The ⁶D terms of g⁹ with Coulomb repulsion in a trap: a test of Hund's first rule by pair counting

Nine electrons occupy the 18 states of one l = 4 shell, without spin–orbit coupling. With n_λ the number of pairs of orbital angular momentum λ,
H = 100 n₀ + 37 n₁ + 25 n₂ − 2 n₃ − 5 n₄ − 21 n₅ − 14 n₆ − 21 n₇ + 26 n₈,
scaled and rounded from Coulomb repulsion between nodeless oscillator orbitals, less its monopole part. Bound E, the lowest of the nine ⁶D terms, and compare it with the term that Hund's rules pick.

Bounds are rounded outwards (lower ones down, upper ones up), and the certificate's collected terms down. Gaps and percentages come from the printed numbers.

Hund's term ¹⁰S occurs once and contains the determinant with m = 4, …, −4 up. That has n₁ = 3, n₃ = 7, n₅ = 11 and n₇ = 15, so E(¹⁰S) = −449.

Minimizing ⟨H⟩ over mean n_λ ≥ 0, under conditions that every state obeys, bounds E from below. Of the 36 pairs, spin 5/2 makes Y = n₁ + n₃ + n₅ + n₇ = S(S + 1)/2 + 3·9·7/8 = 28 triplets. L = 2 fixes X = 2 n₁ + 6 n₂ + 12 n₃ + 20 n₄ + 30 n₅ + 42 n₆ + 56 n₇ + 72 n₈ at 6 + 9·7·20 = 1266. So E ≥ −700.0, at n₅ = 319/13, n₆ = 8 and n₇ = 45/13. The squares of the charge and spin multipoles of rank k ≤ 8 can't be negative: G_k = 9 + 2 Σ R_k n_λ ≥ 0 and G′_k = 27 + 2 (Σ_(λ odd) − 3 Σ_(λ even)) R_k n_λ ≥ 0, with the 6j symbol R_k = 9(−1)^λ{4 4 λ; 4 4 k}. With v particles unpaired (the seniority), the quasi-spin Casimir gives n₀ = (9 − v)(11 − v)/36. The levels divide into 2 with v = 5, 3 with v = 7 and 4 with v = 9, so n₀ ≤ 2/3.

Each step imposes the violated condition that raises the bound most. Only the closest runners-up are named, and bounds come from the unrounded minima.
1. G₂ = 9 + (1540 n₀ + 1309 n₁ + 883 n₂ + 334 n₃ − 230 n₄ − 665 n₅ − 791 n₆ − 392 n₇ + 784 n₈)/770 is −22.2 there. Imposing G₂ ≥ 0 gives E ≥ −456.3, at n₃ ≈ 9.04, n₄ = 8, n₅ = 193/78 and n₇ ≈ 16.49. In its place, G₆ (which was −8.7) would give −613.2, G′₆ (which was −4.1) would give −670.0 and G′₅ (which was −9.0) would give −681.9.
2. G₄ = 9 + (2002 n₀ + 1001 n₁ − 299 n₂ − 949 n₃ − 467 n₄ + 581 n₅ + 721 n₆ − 784 n₇ + 196 n₈)/1001 is −14.8 there. Imposing G₄ ≥ 0 gives E ≥ −385.5, at n₂ ≈ 7.19, n₃ ≈ 1.41, n₄ ≈ 0.812, n₅ ≈ 11.51 and n₇ ≈ 15.08. In its place, G′₇ (which was −2.2) would give −450.8 and G′₃ (which was −6.5) would give −450.8.
3. G₆ = 9 + (2860 n₀ − 143 n₁ − 1469 n₂ + 442 n₃ + 1030 n₄ − 1205 n₅ + 601 n₆ − 152 n₇ + 16 n₈)/1430 is −8.7 there. Imposing G₆ ≥ 0 gives E ≥ −381.2, at n₂ ≈ 3.49, n₃ ≈ 7.05, n₅ ≈ 9.19, n₆ = 3.29, n₇ ≈ 11.77 and n₈ ≈ 1.22. In its place, G′₂ (which was −14) would give −383.4.
Now all 16 hold. For a certificate, subtract the conditions with rounded multipliers, collect terms, and give all 36 pairs the lowest coefficient:
H ≥ H − 21.11 G₂ − 5.857 G₄ − 0.5471 G₆ + 8.899 (Y − 28) − 0.003788 (X − 1266)
≥ −492.004 + 44.971 n₀ + 4.202 n₁ + 3.080 n₂ + 3.080 n₃ + 3.568 n₄ + 3.078 n₅ + 3.078 n₆ + 3.079 n₇ + 3.080 n₈
≥ −492.004 + 36·3.078 ≥ −381.2.

The best ⁶D vector in 96 determinants, with n_λ ≈ 0.30, 2.00, 1.66, 4.75, 2.67, 8.19, 2.61, 13.06, 0.77, gives E ≤ −340.2. Its excess of 41.0 over −381.2 comes from the certificate's terms (multiplier times value in the unrounded state), led by 41.893·0.299 for n₀ (31%), 21.11·0.546 for G₂ (28%), 5.857·1.92 for G₄ (27%), 1.124·2.00 for n₁ (5%) and 0.5471·3.91 for G₆ (5%). The linear program (4 ms) leaves a gap of 38% of 108.8, that vector's distance to ¹⁰S. For O cubic in the fermion operators, O†O + OO† ≥ 0 has no three-body part. These T1 and T2 conditions (0.1 s) raise the bound to −353.6 (gap 12%).
So 95.4 ≤ E − E(¹⁰S) ≤ 108.8, with the lower bound from the run with T1 and T2, whose own certificate isn't printed. The ⁶D terms obey Hund's first rule, as is proved from step 2 on.

Lower and upper bounds on the lowest term of each of these types, measured from ¹⁰S:
term | how many | linear program | + T1, T2 | at most
⁶S | 3 | 67.8 | 100.8 | 119.0
⁶P | 3 | 77.1 | 98.2 | 140.0
⁶D | 9 | 67.8 | 95.4 | 108.8
⁶F | 8 | 67.8 | 94.9 | 119.9
⁶G | 12 | 67.9 | 94.7 | 125.7
⁶H | 10 | 67.9 | 94.9 | 136.3
⁶I | 12 | 67.9 | 95.2 | 129.3
⁶K | 9 | 68.0 | 95.6 | 117.7
⁶L | 9 | 68.1 | 96.0 | 134.8